Bottom of the lowest band, from local energies, in a body-centred cubic lattice with space group Im3̄m

A particle in the infinite continuum has H = −∇² + V, where

V = −0.3 C₁ + 0.2 C₂
C₁ = cos(x + y) + cos(x − y) + cyclic
C₂ = cos 3x cos y + cos 3x cos z + cyclic

Lengths are in units of a/2π and energies of (2πħ/a)²/2m, for a cube of side a. Reciprocal vectors G = (h, j, l) have integer entries with h + j + l even, and |G|² = h² + j² + l². Bound the least energy E₀, which is measured from V's mean. “+ cyclic” adds the two images, under x → y → z → x, of all the terms before it in its sum.

Bounds are rounded outwards (lower ones down, upper ones up). Percentages come from the printed numbers.

Term by term V ≥ −(0.3×6 + 0.2×6) = −3, and subdividing the cell proves V ≥ v = −1.52. To improve on E₀ ≥ −1.52, write H = (∇ + ∇S)†·(∇ + ∇S) + ε, with S real and periodic. Here ε = V + ∇²S − |∇S|² is the local energy of exp(−S). The first term is nonnegative and annihilates exp(−S), so min ε ≤ E₀ ≤ max ε (Barta).

Build S from C₁ and C₂. Each symmetrized wave C below has −∇²C = tC, so its coefficient in ∇Cᵢ·∇Cⱼ is that in CᵢCⱼ times (tᵢ + tⱼ − t)/2.

wave | t | size at most
C₁ | 2 | 6
C₂ | 10 | 6
C₃ = cos 2x + cos 2y + cos 2z | 4 | 3
C₄ = cos 2x cos y cos z + cyclic | 6 | 3
C₅ = cos(2x + 2y) + cos(2x − 2y) + cyclic | 8 | 6
C₆ = cos 3x cos 2y cos z + cos 3x cos y cos 2z + cyclic | 14 | 6
C₇ = cos 4x + cos 4y + cos 4z | 16 | 3
C₈ = cos 4x cos y cos z + cyclic | 18 | 3
C₉ = cos(3x + 3y) + cos(3x − 3y) + cyclic | 18 | 6
C₁₀ = cos 4x cos 2y + cos 4x cos 2z + cyclic | 20 | 6
C₁₁ = cos 3x cos 3y cos 2z + cyclic | 22 | 3
C₁₂ = cos 4x cos 3y cos z + cos 4x cos y cos 3z + cyclic | 26 | 6
C₁₃ = cos(4x + 4y) + cos(4x − 4y) + cyclic | 32 | 6
C₁₄ = cos 6x + cos 6y + cos 6z | 36 | 3
C₁₅ = cos 6x cos y cos z + cyclic | 38 | 3
C₁₆ = cos 6x cos 2y + cos 6x cos 2z + cyclic | 40 | 6

C₁² = 3 + 2 C₁ + 2 C₃ + 4 C₄ + (1/2) C₅, so |∇C₁|² = 6 + 2 C₁ − 4 C₄ − C₅
C₁C₂ = C₃ + 2 C₄ + (1/2) C₅ + C₂ + C₆ + C₇ + 2 C₈ + (1/2) C₁₀, so ∇C₁·∇C₂ = 4 C₃ + 6 C₄ + C₅ + C₂ − C₆ − 2 C₇ − 6 C₈ − 2 C₁₀
C₂² = 3/2 + (1/2) C₁ + (1/2) C₃ + (1/4) C₅ + C₆ + (1/2) C₉ + (1/2) C₁₀ + C₁₁ + C₁₂ + (1/4) C₁₃ + (1/2) C₁₄ + C₁₅ + (1/4) C₁₆, so |∇C₂|² = 15 + (9/2) C₁ + 4 C₃ + (3/2) C₅ + 3 C₆ + (1/2) C₉ − C₁₁ − 3 C₁₂ − (3/2) C₁₃ − 4 C₁₄ − 9 C₁₅ − (5/2) C₁₆

For S = s₁C₁ + s₂C₂, ε has mean −6 s₁² − 15 s₂², and its terms include C₁ times −0.3 − 2 s₁ − 2 s₁² − 4.5 s₂² and C₂ times 0.2 − 10 s₂ − 2 s₁s₂.

The coefficients −0.15 and 0.02 would make ∇²S cancel V. Tuned for a term-by-term estimate, S = −0.12 C₁ + 0.02 C₂ gives
ε = −0.0924 − 0.0906 C₁ + 0.0048 C₂ + 0.0176 C₃ + 0.0864 C₄ + 0.0186 C₅ − 0.006 C₆ − 0.0096 C₇ − 0.0288 C₈ − 0.0002 C₉ − 0.0096 C₁₀ + 0.0004 C₁₁ + 0.0012 C₁₂ + 0.0006 C₁₃ + 0.0016 C₁₄ + 0.0036 C₁₅ + 0.001 C₁₆.
The waves add up to at most 1.2396 in size, so E₀ ≥ −1.332.

Tuned for the true minimum, S = −0.14 C₁ + 0.017 C₂ gives
ε = −0.121935 − 0.0605005 C₁ + 0.03476 C₂ + 0.017884 C₃ + 0.10696 C₄ + 0.0239265 C₅ − 0.005627 C₆ − 0.00952 C₇ − 0.02856 C₈ − 0.0001445 C₉ − 0.00952 C₁₀ + 0.000289 C₁₁ + 0.000867 C₁₂ + 0.0004335 C₁₃ + 0.001156 C₁₄ + 0.002601 C₁₅ + 0.0007225 C₁₆.
At (0, 0, π/2), ε ≈ −0.374, and subdivision proves −0.395 ≤ ε ≤ 0.07 everywhere.

Since min ε is concave in S, it can be maximized numerically, and then proved by subdivision. The listed waves join S in order of their terms' sizes in the last ε above. The shortfall is measured from the upper end of −0.183010 ≤ E₀ ≤ −0.183009, which Ritz's method and a Schur complement give in 774 fully symmetric functions (the ground state is positive, so it has that symmetry).

waves in S | rounded coefficients of C₁, C₂ | E₀ ≥ | relative shortfall | time
C₁ and C₂ | −0.14, 0.017 | −0.395 | 116% | 1.6 s
+ C₄, C₅ | −0.16, 0.019 | −0.297 | 62% | 0.5 s
+ C₃, C₈, C₁₀ | −0.16, 0.018 | −0.239 | 31% | 0.7 s
+ C₆, C₇, C₁₂, C₁₅, C₁₆ | −0.17, 0.019 | −0.205 | 12% | 1.0 s
+ C₉, C₁₁, C₁₃, C₁₄ | −0.17, 0.019 | −0.199 | 8.7% | 1.0 s

Second-order perturbation theory gives −0.3²×3/2 − 0.2²×(3/2)/10 ≈ −0.1410, which is provably too high, by about 23% of |E₀|.

Scale V by λ, and compare the first row's bound and relative shortfall with those of the Schur complement on the 6 functions of least t, which lowers λV among the rest to a floor proved afresh for each λ. Barta's bounds use the unrounded coefficients.

λ | E₀ at most | floor of λV | rounded coefficients in S | Barta | Schur
0.25 | −0.009493888 | −0.38 | −0.041, 0.0048 | −0.01905 (101%) | −0.009493913 (0.00026%)
1 | −0.183009 | −1.52 | −0.14, 0.017 | −0.395 (116%) | −0.183043 (0.019%)
4 | −2.633 | −6.08 | −0.26, 0.061 | −3.22 (22%) | −2.647 (0.53%)
16 | −16.05 | −24.4 | −0.52, 0.19 | −16.93 (5.5%) | −17.4 (8.4%)

Barta's bound is the higher only at λ = 16.